Bose–Hubbard model on the triangular lattice at filling 1

Each site of the infinite triangular lattice holds any number of bosons, n = b†b. A site has 6 neighbours.
H = −Σ_⟨ij⟩ K_ij + Σ u_i, with K_ij = b_i†b_j + h.c. and u = 10n(n − 1).
Bound e, the lowest energy per site at mean density ⟨n⟩ = 1.

Bounds and percentage ranges are rounded outwards (lower ends down, upper ends up). Gaps and other percentages come from the printed numbers.

Anderson's bound writes H as a sum of overlapping cluster Hamiltonians h, each at least its lowest level. A chemical potential handles the density: replacing u by v = u − 0.4n shifts e by −0.4. Each h conserves N = Σ n, so small N can be diagonalized (levels at or near the minimum are rounded down, to certified floors). For the tail of large N, h is bounded by a sum of one-site floors, since ±K_ij ≤ n_i + n_j.
A bond has h = −K₁₂ + (1/6)(v₁ + v₂). On |1, 1⟩, |2, 0⟩ (symmetrized) it is [−2/15, −2; −2, 3.2]. For N = 0…2 the lowest levels are 0, −1.067, −1.0701. For whole n the floor is (5/3)n² − (41/15)n ≥ 2n − 46/15 on each end, so h ≥ 2N − 92/15, which is at least −0.1334 from N = 3 on. So e ≥ 0.4 + 3 × (−1.0701) ≥ −2.811.

For the star of bonds around a site, let h be 0.61u − 4.23n at the centre, plus the mean of 0.39u − 1.38n − 3K over its 6 neighbours. For N = 0…10 the lowest levels are 0, −4.575, −5.378, −6.012, −6.503, −6.854, −7.053, −7.0583, −6.75, −6.201, −5.452, and none is below −4.518 from there to N = 13. For whole n the floor is 6.1n² − 13.33n ≥ 2n − 9.23 on the centre and 0.65n² − 1.38n ≥ 2n − 4.29 on each of 6 tips, so h ≥ 2N − 34.97, which is at least −6.97 from N = 14 on. The stars add up to H with u replaced by u − 5.61n, so e ≥ 5.61 − 7.0583 ≥ −1.449.

Trial states bound e from above. The best Gutzwiller product of one-site states that was found has probabilities P(0), P(1), … ≈ 0.125, 0.754, 0.118, 0.003, <0.001, … with |⟨b⟩| = 0.76. From its unrounded amplitudes, on-site energy 2.548 and hopping −3.482 give e ≤ −0.934. Products of clusters of 2 sites, holding 1/6 of the bonds, give −0.958. Those of 3 sites, holding 1/3 of the bonds, give −0.988. Those of 4 sites, holding 5/12 of the bonds, give −1.004.

In the table, a cluster's bonds first have equal weights within a class, each with its share of its ends. Then each u, n and bond gets its own weight. The chemical potential is optimized for every entry. Sectors up to the listed N are certified one by one, on symmetric states, which hold the lowest level by Perron–Frobenius. A double star is a bond and every bond that touches it. A star's rim is the bonds among its tips. An asterisk means that the tail's floor is reached, so a higher N could do better. Gaps from the reweighted bounds to −1.004 are relative to T = 3.48, the size of the hopping energy in the cluster product.
clusters | sites | N ≤ | states in the largest sector | e ≥ (equal) | e ≥ (reweighted) | gap | seconds
bonds | 2 | 24 | 13 | −2.811 | −2.811 | 52% | 0.07
triangles | 3 | 6 | 7 | −2.160 | −2.160 | 33% | 0.03
two triangles on one bond | 4 | 8 | 55 | −1.881 | −1.849 | 24% | 0.1
stars | 7 | 13 | 298 | −1.485 | −1.449 | 13% | 0.5
stars with their rims | 7 | 13 | 2481 | −1.542 | −1.449 | 13% | 1
double stars | 10 | 17 | 74047 | −1.491* | −1.399* | 11% | 27

For the double stars, leaving the weights of n, of u or of the bonds unoptimized gives −1.417, −1.402 or −1.404. With all weights free, also making equivalent sites agree on every P(n) up to n = 4 gives −1.393. Thus −1.393 ≤ e ≤ −1.004, and the Gutzwiller bound is too high by 2.0% to 14% of T.

With the hopping scaled by s, using reweighted stars with their rims:
s | e ≥ | Gutzwiller e ≤ | its largest |⟨b⟩|
1/4 | −0.047 | 0.000 | 0
1/2 | −0.237 | 0.000 | 0
3/4 | −0.685 | −0.212 | 0.59
5/4 | −2.446 | −1.899 | 0.83
3/2 | −3.580 | −2.998 | 0.87
2 | −6.069 | −5.419 | 0.92
As e is concave in s, the true hopping energy at s = 1 is at least (−6.069 + 1.004)/1 = −5.065 and at most (−1.004 + 0.237)/0.5 = −1.534.